Closed-form bounds for a C₂₁H₁₅ radical with four hexagons in the Hubbard model

The molecule is C₂₁H₁₅, with the SMILES [CH2]C(C=C)=C1C=CC2=CC=CC3=CC4=CC=CC=C4C1=C23. Its 21 carbons, numbered in that order, have one π orbital each, and the 24 bonds are 1–2–3–4, 5–6–…–21, 2–5, 5–20, 8–21, 12–21 and 14–19. The Hamiltonian is H = −t Σ hᵢⱼ + U Σ nᵢ↑nᵢ↓, where hᵢⱼ = Σσ (c†ᵢσ cⱼσ + h.c.) hops along a bond. Here t = 1 and U = 3, so energies are in units of t.

We bracket E₀, the lowest energy of this finite lattice model with 21 π electrons, from the bond graph and its spectrum. Working figures are rounded, while bounds come from interval arithmetic.

Bounds are rounded outwards (lower ones down, upper ones up), and working figures to the nearest. Gaps and percentages come from the printed bounds, and a percentage after “at least” is rounded down.

The graph is bipartite, with the 11 atoms 1, 3, 5, 7, 9, 11, 13, 15, 17, 19 and 21 on one sublattice and 10 on the other, so by Lieb's theorem the ground state has spin 1/2. Its adjacency matrix A has one zero eigenvalue, and the others are ±x, where y = x² solves y¹⁰ − 24y⁹ + 241y⁸ − … + 162 = 0. So x = 2.5579, 2.0880, 2.0187, 1.5890, 1.4623, 1.2218, 1 (twice), 0.7451 and 0.5581. Dropping the repulsion gives E₀ ≥ −2Σx ≥ −28.482.

At half filling the repulsion equals 1.5Σ(nᵢ − 1)². Give each atom all of its repulsion and half of each hop. Its d neighbours act as one orbital with hopping √d/2, so that star's lowest energy is 0.75 − √(0.5625 + d). With two of degree 1, 11 of degree 2 and eight of degree 3, E₀ ≥ −2×0.5000 − 11×0.8508 − 8×1.1375 = −19.4588.

Langer and Mattis's bound splits H − 15.75 by spin, into two copies of Tσ + 0.75Σsᵢ(nᵢσ − ½), where Tσ is one spin's hopping and sᵢ = 2nᵢ,−σ − 1 = ±1 is conserved. With s the diagonal matrix of those signs, each is at least −½tr√(A² + 0.5625 − 0.75(As + sA)). Changing sign on one sublattice reverses only the last term, so by concavity it can be dropped:
E₀ ≥ 15.75 − tr√(A² + 0.5625) ≈ 15.75 − 2(2.6656 + 2.2186 + 2.1535 + 1.7571 + 1.6434 + 1.4336 + 2×1.2500 + 1.0572 + 0.9349) − 0.75 = −17.7278, and the certified bound is E₀ ≥ −17.728.

For upper bounds, let the two spins fill the negative levels of −A with opposite staggered potentials ±Δ. At Δ = 0.9, with ω = √(x² + Δ²), each eigenvalue ±x contributes −x²/ω to the hopping energy and Δ/ω to the total staggered moment.

x | eigenvalues | ω | x²/ω | Δ/ω
2.5579 | 2 | 2.712 | 2.413 | 0.332
2.0880 | 2 | 2.274 | 1.917 | 0.396
2.0187 | 2 | 2.210 | 1.844 | 0.407
1.5890 | 2 | 1.826 | 1.383 | 0.493
1.4623 | 2 | 1.717 | 1.245 | 0.524
1.2218 | 2 | 1.517 | 0.984 | 0.593
1.0000 | 4 | 1.345 | 0.743 | 0.669
0.7451 | 2 | 1.168 | 0.475 | 0.771
0.5581 | 2 | 1.059 | 0.294 | 0.850
0.0000 | 1 | 0.900 | 0.000 | 1.000

The hopping energy is −24.082, and the moment per atom is m = 0.5909. Each atom's double occupancy is (1 − mᵢ²)/4, and uneven moments only lower the total, so this spin-density wave's repulsion is at most 15.75(1 − m²) ≈ 10.251, and E₀ ≤ −13.830. A self-consistent unrestricted determinant reaches −13.923, with |n↑ − n↓| = 0.80 (1), 0.77 (4), 0.63 (13), 0.62 (3), 0.60 (7, 9, 11), 0.59 (15), 0.58 (6, 18), 0.57 (10, 16, 17), 0.52 (2), 0.51 (5), 0.49 (20), 0.47 (19) and 0.46 (8, 12, 14, 21) on the atoms in brackets.

A product of singlets puts the six-electron ground state on the hexagons {5, 6, 7, 8, 20, 21} and {14, 15, 16, 17, 18, 19} (at most −4.4333 each) and the two-electron one on 1–2, 3–4, 10–11 and 12–13 (1.5 − √6.25 = −1.0000 each), and leaves one electron on atom 9. The other eight bonds average to zero, so E₀ ≤ −12.866.

With the unrestricted determinant, −17.728 ≤ E₀ ≤ −13.923, a gap of 27% of that state's binding energy from separate atoms. A matrix-product state of bond dimension 200 reaches −16.079, so at least 56% of that gap is on the upper side. Redoing the closed-form constructions at other U gives:

U | E₀ ≥ | ≤ spin-density wave | ≤ product of singlets | gap to the best of these
0.5 | −26.116 | −25.862 | −21.612 | 0.98%
1 | −24.011 | −23.251 | −19.448 | 3.3%
2 | −20.495 | −18.103 | −15.763 | 13%
4 | −15.526 | −10.980 | −10.651 | 41%
8 | −10.077 | −5.854 | −5.984 | 68%
16 | −5.680 | −2.981 | −3.105 | 83%